Blume–Emery–Griffiths model on the tetragonal lattice of chains, with J₁, J₂, J₃′, K₁, h and D

The infinite tetragonal lattice of chains consists of the integer points (x, y, z), with metric R² = 3x² + 3y² + z². Each site has a spin S = 0 or ±1, and H = Σ J SᵢSⱼ + Σ K Sᵢ²Sⱼ² + Σ D Sᵢ² − Σ h Sᵢ, counting each pair once, with couplings labelled by symmetry class.

class | R² | example | pairs per site
1 | 1 | (0,0,0) to (0,0,1) | 1
2 | 3 | (0,0,0) to (1,0,0) | 2
3′ | 4 | (0,0,0) to (0,0,2), Δz = ±2 | 1

Bound the ground-state energy per site, E₀, for (J₁, J₂, J₃′, K₁, h, D) = (−10, 2, 6, 1, 1, 9), (6, 2, 2, 3, 4, 6), (6, −4, 5, −4, 1, 11) and (6, −2, 3, 6, 3, 4).

With spatial averages M = ⟨S⟩, Q = ⟨S²⟩, C = ⟨SᵢSⱼ⟩ and X = ⟨Sᵢ²Sⱼ²⟩, the energy per site is E = J₁C₁ + 2J₂C₂ + J₃′C₃′ + K₁X₁ − hM + DQ. An inequality that holds in every state of a small cluster can be averaged over all the cluster's symmetry images. That makes it a linear constraint on these moments in any configuration, periodic or not. Below, a, b, c, … are the values on a cluster's sites, in order, and brackets give the classes of their pairs. Each step adds a constraint that the last optimum violates, and minimizes E again. The steps were picked from a wider search, with the final certificate known.

For (−10, 2, 6, 1, 1, 9), E = −M + 9Q − 10C₁ + 4C₂ + 6C₃′ + X₁. Term by term, E ≥ −21 at the moments (M, Q, C₁, C₂, C₃′, X₁) = (1, 0, 1, −1, −1, 0).
On the site a (0,0,0), the integer N = a has ⟨N⟩ = M and ⟨N²⟩ = Q, so N(N−1) ≥ 0 gives L₁ = −M + Q ≥ 0. It was −1 at the last optimum; now linear programming gives E ≥ −20 at (0, 0, 1, −1, −1, 0).
On (0,0,0), (0,0,1) [in class 1], (a−b)(a−b−1) ≥ 0 gives L₂ = Q − C₁ ≥ 0. It was −1; now E ≥ −12 at (1, 1, 1, −1, −1, 0).
On (0,0,0), (1,0,0) [in class 2], (a+b)(a+b−1) ≥ 0 gives L₃ = −M + Q + C₂ ≥ 0. It was −1; now E ≥ −11 at (0, 1, 1, −1, −1, 0).
On the sites of L₂, −ab + a²b² ≥ 0 in all 3² states, so L₄ = −C₁ + X₁ ≥ 0. It was −1; now E ≥ −10 at (0, 1, 1, −1, −1, 1).
On the straight row a (0,0,0), b (0,0,1), c (0,0,2) [ab, bc in class 1; ac in 3′], a² + c² − ab + 2ac − bc ≥ 0 in all 3³ states, so L₅ = Q − C₁ + C₃′ ≥ 0. It was −1; now E ≥ −4 at (0, 1, 1, −1, 0, 1).
On the sites of L₅, a² + 2b² + c² − 2ab + 2ac − 2bc − a²b² − b²c² ≥ 0 in all 3³ states, so L₆ = 2Q − 2C₁ + C₃′ − X₁ ≥ 0. It was −1; now E ≥ −3 at (−1, 0, 0, −1, 0, 0).
On the sites of L₃, (a+b)(a+b+1) ≥ 0 gives L₇ = M + Q + C₂ ≥ 0. It was −2; now E ≥ −5/2 at (0, 1, 1/2, −1, −1/2, 1/2).
On the sites of L₂, −a² − b² + a²b² ≥ −1 in all 3² states, so L₈ = 1 − 2Q + X₁ ≥ 0. It was −1/2; now E ≥ −5/3 at (0, 2/3, 1/3, −2/3, −1/3, 1/3).
The certificate is E + 5/3 = (5/2)L₃ + (5/3)L₄ + (11/3)L₅ + (7/3)L₆ + (3/2)L₇ + (5/3)L₈, in which no term is negative. From above, a search of periodic cells suggests S = −1 where 3x + 3y + z ≡ 0, 1 mod 6; S = +1 for 3, 4; otherwise S = 0 (6-site cell). Per cell SᵢSⱼ sums to 2 over 6, −8 over 12 and −2 over 6 pairs, which matches the optimum, so E₀ = −5/3.
Relative to the ordering energy (a uniformly random configuration’s energy minus this one’s), 58/9 + 5/3 = 73/9, the gap went 238%, 226%, 127%, 115%, 103%, 29%, 16%, 10%, 0, and dropping one constraint reopens it to 26% (L₃), 10% (L₄), 23% (L₅), 29% (L₆), 16% (L₇) or 10% (L₈). For general couplings the multipliers are (2J₂ + h)/2 on L₃, (2K₁ + D − J₁ − 2J₂ − 2J₃′)/3 on L₄, (2J₁ − 2J₂ + 4J₃′ + 2K₁ + D)/3 on L₅, (2J₂ − 2J₁ − J₃′ − 2K₁ − D)/3 on L₆, (2J₂ − h)/2 on L₇ and (4J₂ + J₃′ − J₁ − K₁ − 2D)/3 on L₈. Varying h alone, the proof holds for −4 ≤ h ≤ 4.

For (6, 2, 2, 3, 4, 6), E = −4M + 6Q + 6C₁ + 4C₂ + 2C₃′ + 3X₁. With L₁ to L₈, E ≥ −8 at (0, 0, −1, 0, −1, 0).
On the sites of L₂, (a+b)(a+b+1) ≥ 0 gives L₉ = M + Q + C₁ ≥ 0. It was −1; now E ≥ −7 at (1/2, 1/2, −1, 0, −1, 0).
On (0,0,0), (0,0,2) [in class 3′], (a+b)(a+b−1) ≥ 0 gives L₁₀ = −M + Q + C₃′ ≥ 0. It was −1; now E ≥ −5 at (1/2, 1/2, −1, 0, 0, 0).
On the sites of L₂, ab + a²b² ≥ 0 in all 3² states, so L₁₁ = C₁ + X₁ ≥ 0. It was −1; now E ≥ −3 at (0, 1, −1, −1, −1, 1).
On the sites of L₅, (a+b+c)(a+b+c−1) ≥ 0 gives L₁₂ = −3M + 3Q + 4C₁ + 2C₃′ ≥ 0. It was −3; now E ≥ −3/7 at (0, 4/7, −1/7, −4/7, −4/7, 1/7).
On the sites of L₅, a² + c² + ab + 2ac + bc ≥ 0 in all 3³ states, so L₁₃ = Q + C₁ + C₃′ ≥ 0. It was −1/7; now E ≥ −1/3 at (0, 2/3, −1/3, −2/3, −1/3, 1/3).
The certificate is E + 1/3 = 3L₃ + L₇ + (1/3)L₈ + (8/3)L₁₁ + (2/3)L₁₂ + (2/3)L₁₃. Take S = −1 where 3x + 3y + 2z ≡ 0, 1 mod 6; S = +1 for 3, 4; otherwise S = 0 (6-site cell). Per cell SᵢSⱼ sums to −2 over 6, −8 over 12 and −2 over 6 pairs, which matches the optimum, so E₀ = −1/3.
Relative to the ordering energy, 16/3 + 1/3 = 17/3, the gap went 135%, 118%, 82%, 47%, 1.7%, 0, and dropping one constraint reopens it to 47% (L₃), 5.9% (L₇), 2.9% (L₈), 21% (L₁₁), 12% (L₁₂) or 1.7% (L₁₃). The simpler choice of S = 0 everywhere has moments (0, 0, 0, 0, 0, 0), so the certificate's nonzero term is L₈ = 1, and it lies (1/3)·1 = 1/3 above the lower bound.

For (6, −4, 5, −4, 1, 11), E = −M + 11Q + 6C₁ − 8C₂ + 5C₃′ − 4X₁. With L₁ to L₁₃, E ≥ −177/17 at (−1/17, 5/17, −4/17, 1, −1/17, 1).
On the sites of L₃, (a−b)(a−b−1) ≥ 0 gives L₁₄ = Q − C₂ ≥ 0. It was −12/17; now E ≥ −33/5 at (−1/5, 1, −4/5, 1, −1/5, 1).
On the sites of L₅, (a+b+c)(a+b+c+1) ≥ 0 gives L₁₅ = 3M + 3Q + 4C₁ + 2C₃′ ≥ 0. It was −6/5; now E ≥ −13/2 at (0, 1, −1/2, 1, −1/2, 1).
On the sites of L₅, a² + 2b² + c² + 2ab + 2ac + 2bc − a²b² − b²c² ≥ 0 in all 3³ states, so L₁₆ = 2Q + 2C₁ + C₃′ − X₁ ≥ 0. It was −1/2; now E ≥ −6 at (0, 1, 0, 1, −1, 1).
The certificate is E + 6 = L₁₀ + 2L₁₃ + 4L₁₄ + 2L₁₆ + 4(1 − C₂) + 2(1 − X₁). Take S = −1 where z ≡ 0, 1 mod 4; otherwise S = +1 (4-site cell). Per cell SᵢSⱼ sums to 0 over 4, 8 over 8 and −4 over 4 pairs, which matches the optimum, so E₀ = −6.
Relative to the ordering energy, 50/9 + 6 = 104/9, the gap went 38%, 5.2%, 4.3%, 0, and dropping one constraint reopens it to 2.9% (L₁₀), 17% (L₁₄) or 4.3% (L₁₆). Dropping just L₁₃ costs nothing. As M = −L₁₀ + 2L₁₃ + L₁₄ − L₁₆ − (1 − C₂) + (1 − X₁), any configuration within ε of E₀ has −ε ≤ M ≤ ε.

For (6, −2, 3, 6, 3, 4), E = −3M + 4Q + 6C₁ − 4C₂ + 3C₃′ + 6X₁. With L₁ to L₁₆, E ≥ −5/3 at (1/9, 5/9, −1/9, 5/9, −4/9, 1/9).
On the straight row a (0,0,−1), b (0,0,0), c (0,0,1), d (0,0,2), add these lines, whose means follow the arrows:
  −2(a + b + c + d) → −8M
  −2(b² + c²) → −4Q
  2bc + ab + cd → 4C₁
  2(ac + bd) → 4C₃′
  3(a²b² + c²d²) + 2b²c² → 8X₁
Over 3⁴ states the least sum is −4, so L₁₇ = 1 − 2M − Q + C₁ + C₃′ + 2X₁ ≥ 0. It was −1/9; now E ≥ −3/2 at (1/10, 1/2, −1/10, 1/2, −2/5, 1/10).
The certificate is E + 3/2 = 3L₁₁ + (3/2)L₁₃ + 4L₁₄ + (3/2)L₁₇. Take S = −1 where z ≡ 0 mod 4; S = +1 for 2; otherwise S = 0 (4-site cell). Per cell SᵢSⱼ sums to 0 over 4, 4 over 8 and −2 over 4 pairs, and the moments are (0, 1/2, 0, 1/2, −1/2, 0), so E₀ = −3/2.
Relative to the ordering energy, 16/3 + 3/2 = 41/6, the gap went 2.4%, 0, and dropping one constraint reopens it to 11% (L₁₁), 3.1% (L₁₃), 37% (L₁₄) or 2.4% (L₁₇). The simpler choice of S = +1 where z ≡ 0 mod 3; otherwise S = 0 (3-site cell) has moments (1/3, 1/3, 0, 1/3, 0, 0), so the certificate's nonzero term is L₁₃ = 1/3, and it lies (3/2)·(1/3) = 1/2 above the lower bound.

The searches whose results were kept took 0.4 s.